Order of two Bloch levels at Γ in a tetragonal lattice with space group P4₂2₁2

A particle in the infinite continuum has H = −∇² + V, with

V = 0.6 C₁ + 0.8 C₂ + 0.4 C₃
C₁ = cos x cos z + cos y cos z
C₂ = sin x sin y cos z
C₃ = cos x sin 2z − cos y sin 2z

The coordinates are the phases bᵢ·r of the cell's reciprocal basis, so ∇² = ∂x² + ∂y² + 0.75∂z², with energies in units of ħ²b₁²/2m. Reciprocal vectors G = (h, j, l) have integer entries, and |G|² = h² + j² + 0.75l².

At Bloch vector k = (0, 0, 0), sector A is even under (x, y, z) → (−x + π, y + π, −z + π), and odd under (y, x, −z). Sector B is even under (−y, −x, −z), and odd under (−x + π, y + π, −z + π). Bound their lowest levels, E_A and E_B, and Δ = E_B − E_A.

Bounds are rounded outwards (lower ones down, upper ones up). Percentages, and bounds on Δ for this V, come from the printed numbers.

Term by term V ≥ −(0.6×2 + 0.8×1 + 0.4×2) = −2.8, and subdividing the cell proves V ≥ v = −1.26.

Sector A has symmetrized waves of kinetic energy 0.75, 1.75, 2.75, …, of which 14 are needed.

function | kinetic energy t | mean square
f₁ = sin z | 0.75 | 1/2
f₂ = cos x cos z − cos y cos z | 1.75 | 1/2
f₃ = cos x cos y sin z | 2.75 | 1/8
f₄ = cos 2x − cos 2y | 4 | 1
f₅ = cos x sin 2z + cos y sin 2z | 4 | 1/2
f₆ = cos 2x sin z + cos 2y sin z | 4.75 | 1/2
f₇ = sin 2x sin y − sin x sin 2y | 5 | 1/2
f₈ = sin x sin y sin 2z | 5 | 1/8
f₉ = sin 3z | 6.75 | 1/2
f₁₀ = cos 2x cos 2z − cos 2y cos 2z | 7 | 1/2
f₁₁ = cos x cos 3z − cos y cos 3z | 7.75 | 1/2
f₁₂ = sin 2x sin y cos 2z − sin x sin 2y cos 2z | 8 | 1/4
f₁₃ = cos x cos y sin 3z | 8.75 | 1/8
f₁₄ = cos 2x sin 3z + cos 2y sin 3z | 10.75 | 1/2

C₁f₁ = (1/2) f₅
C₂f₁ = (1/2) f₈
C₃f₁ = (1/2) f₂ − (1/2) f₁₁
Vf₁ = 0.2 f₂ + 0.3 f₅ + 0.4 f₈ − 0.2 f₁₁
C₁f₂ = (1/4) f₄ + (1/4) f₁₀
C₂f₂ = (1/4) f₇ + (1/4) f₁₂
C₃f₂ = (1/2) f₁ − f₃ + (1/4) f₆ + (1/2) f₉ − f₁₃ + (1/4) f₁₄
Vf₂ = 0.2 f₁ − 0.4 f₃ + 0.15 f₄ + 0.1 f₆ + 0.2 f₇ + 0.2 f₉ + 0.15 f₁₀ + 0.2 f₁₂ − 0.4 f₁₃ + 0.1 f₁₄

So f₁ has energy θ = 0.75, and squared couplings (after normalization) w₂ = 0.2² = 0.04, w₅ = 0.3² = 0.09, w₈ = 0.4²/4 = 0.04 and w₁₁ = 0.2² = 0.04. Orthogonal to f₁ and f₂, H ≥ t + v ≥ 2.75 − 1.26 = 1.49. So E = 0.646 is a lower bound if the Schur complement of H − E on f₁ and f₂ is nonnegative. Each other function lowers that by at most the product of its couplings over t + v − E, which leaves 1/2 × [[a, b], [b, c]], with
a = 0.104 − 0.09/2.094 − 0.04/3.094 − 0.04/5.844 ≥ 0.0412
c = 1.104 − 0.04/0.844 − 0.045/2.094 − 0.01/2.844 − 0.04/3.094 − 0.04/4.844 − 0.0225/5.094 − 0.02/6.094 − 0.04/6.844 − 0.01/8.844 ≥ 0.9957
b = 0.2
As a > 0 and ac ≥ b², E_A ≥ 0.646. From above, f₁ + u f₂ has energy (0.75 + 0.4 u + 1.75 u²)/(1 + u²), and u = −0.19 gives E_A ≤ 0.712.

Sector B starts at t = 0.75, 1, 1.75, …, of which eleven are needed.

function | t | mean square
g₁ = cos z | 0.75 | 1/2
g₂ = cos x + cos y | 1 | 1
g₃ = cos x sin z − cos y sin z | 1.75 | 1/2
g₄ = sin x sin y | 2 | 1/4
g₅ = cos x cos y cos z | 2.75 | 1/8
g₆ = cos x cos 2z + cos y cos 2z | 4 | 1/2
g₇ = cos 2x cos z + cos 2y cos z | 4.75 | 1/2
g₈ = sin x sin y cos 2z | 5 | 1/8
g₉ = sin 2x sin y cos z + sin x sin 2y cos z | 5.75 | 1/4
g₁₀ = cos 2x sin 2z − cos 2y sin 2z | 7 | 1/2
g₁₁ = cos x sin 3z − cos y sin 3z | 7.75 | 1/2

C₁g₁ = (1/2) g₂ + (1/2) g₆
C₂g₁ = (1/2) g₄ + (1/2) g₈
C₃g₁ = (1/2) g₃ + (1/2) g₁₁
Vg₁ = 0.3 g₂ + 0.2 g₃ + 0.4 g₄ + 0.3 g₆ + 0.4 g₈ + 0.2 g₁₁
C₁g₂ = g₁ + 2 g₅ + (1/2) g₇
C₂g₂ = (1/2) g₉
C₃g₂ = (1/2) g₁₀
Vg₂ = 0.6 g₁ + 1.2 g₅ + 0.3 g₇ + 0.4 g₉ + 0.2 g₁₀

Here θ = 0.75, and w₂ = 0.3²×2 = 0.18, w₃ = 0.2² = 0.04, w₄ = 0.4²/2 = 0.08, w₆ = 0.3² = 0.09, w₈ = 0.4²/4 = 0.04 and w₁₁ = 0.2² = 0.04. Keeping g₁ and g₂, with E = 0.16 below 1.75 − 1.26:
a = 0.59 − 0.04/0.33 − 0.08/0.58 − 0.09/2.58 − 0.04/3.58 − 0.04/6.33 ≥ 0.278
c = 1.68 − 0.36/1.33 − 0.09/3.33 − 0.08/4.33 − 0.04/5.58 ≥ 1.356
b = 0.6
As a > 0 and ac ≥ b², E_B ≥ 0.16. From above, g₁ + u g₂ has energy (0.75 + 1.2 u + 2 u²)/(1 + 2 u²), and u = −0.53 gives E_B ≤ 0.44.

So far −0.552 ≤ Δ ≤ −0.206, which already puts B lower. Now let P project on a sector's n functions of least kinetic energy, listed above or not. Ritz's upper bound ignores the rest. Schur's lower bound keeps the couplings to them, but lowers V to −1.26 among them. Aronszajn's lowers W = V + 1.26 ≥ 0 to WP(PWP)⁻¹PW, and also bounds the second level, which Temple's inequality needs.

sector | n | Ritz (upper) | Schur | Aronszajn | Temple | (upper − best lower)/splitting | time
A | 1 | 0.75 | 0.36 | 0.39 | −2.74 | 104% | 5 ms
A | 3 | 0.711 | 0.648 | 0.652 | 0.530 | 17% | 5 ms
A | 8 | 0.6750 | 0.6665 | 0.6667 | 0.6279 | 2.4% | 4 ms
A | 18 | 0.66826 | 0.66810 | 0.66810 | 0.66676 | 0.046% | 6 ms
A | 42 | 0.668132 | 0.668119 | 0.668119 | 0.667945 | 0.0038% | 10 ms
A | 93 | 0.66812070 | 0.66812068 | 0.66812068 | 0.66812057 | 5.8×10⁻⁶% | 24 ms
B | 1 | 0.75 | −0.44 | −0.30 | no bound | 304% | 5 ms
B | 3 | 0.42 | 0.22 | 0.25 | −0.28 | 49% | 6 ms
B | 7 | 0.339 | 0.318 | 0.319 | 0.230 | 5.8% | 4 ms
B | 17 | 0.32309 | 0.32260 | 0.32262 | 0.31837 | 0.14% | 5 ms
B | 38 | 0.322688 | 0.322669 | 0.322669 | 0.322360 | 0.0055% | 8 ms
B | 84 | 0.32267089 | 0.32267087 | 0.32267087 | 0.32267054 | 5.8×10⁻⁶% | 20 ms

Hence −0.34544983 ≤ Δ ≤ −0.34544979, and B is lower. Among all the levels at this k (uncertified), E_A is band 3 and E_B is band 2.

First-order perturbation theory gives Δ = 0, missing the splitting. Second order gives 0.75 − 0.04/1 − 0.09/3.25 − 0.04/4.25 − 0.04/7 ≈ 0.66718 for A, which is provably too low, by about 0.27% of |Δ|. For B it gives 0.75 − 0.18/0.25 − 0.04/1 − 0.08/1.25 − 0.09/3.25 − 0.04/4.25 − 0.04/7 ≈ −0.11682, which is provably too low, by about 127% of |Δ|.

With λV in place of V, the two unrounded second-order sums predict Δ ≈ −0.784 λ².

λ | predicted | certified Δ
−1 | −0.784 | [−0.346, −0.345]
0.25 | −0.0490 | [−0.0425, −0.0424]
0.5 | −0.196 | [−0.133, −0.132]
1 | −0.784 | [−0.346, −0.345]
2 | −3.14 | [−0.775, −0.774]
4 | −12.5 | [−1.52, −1.51]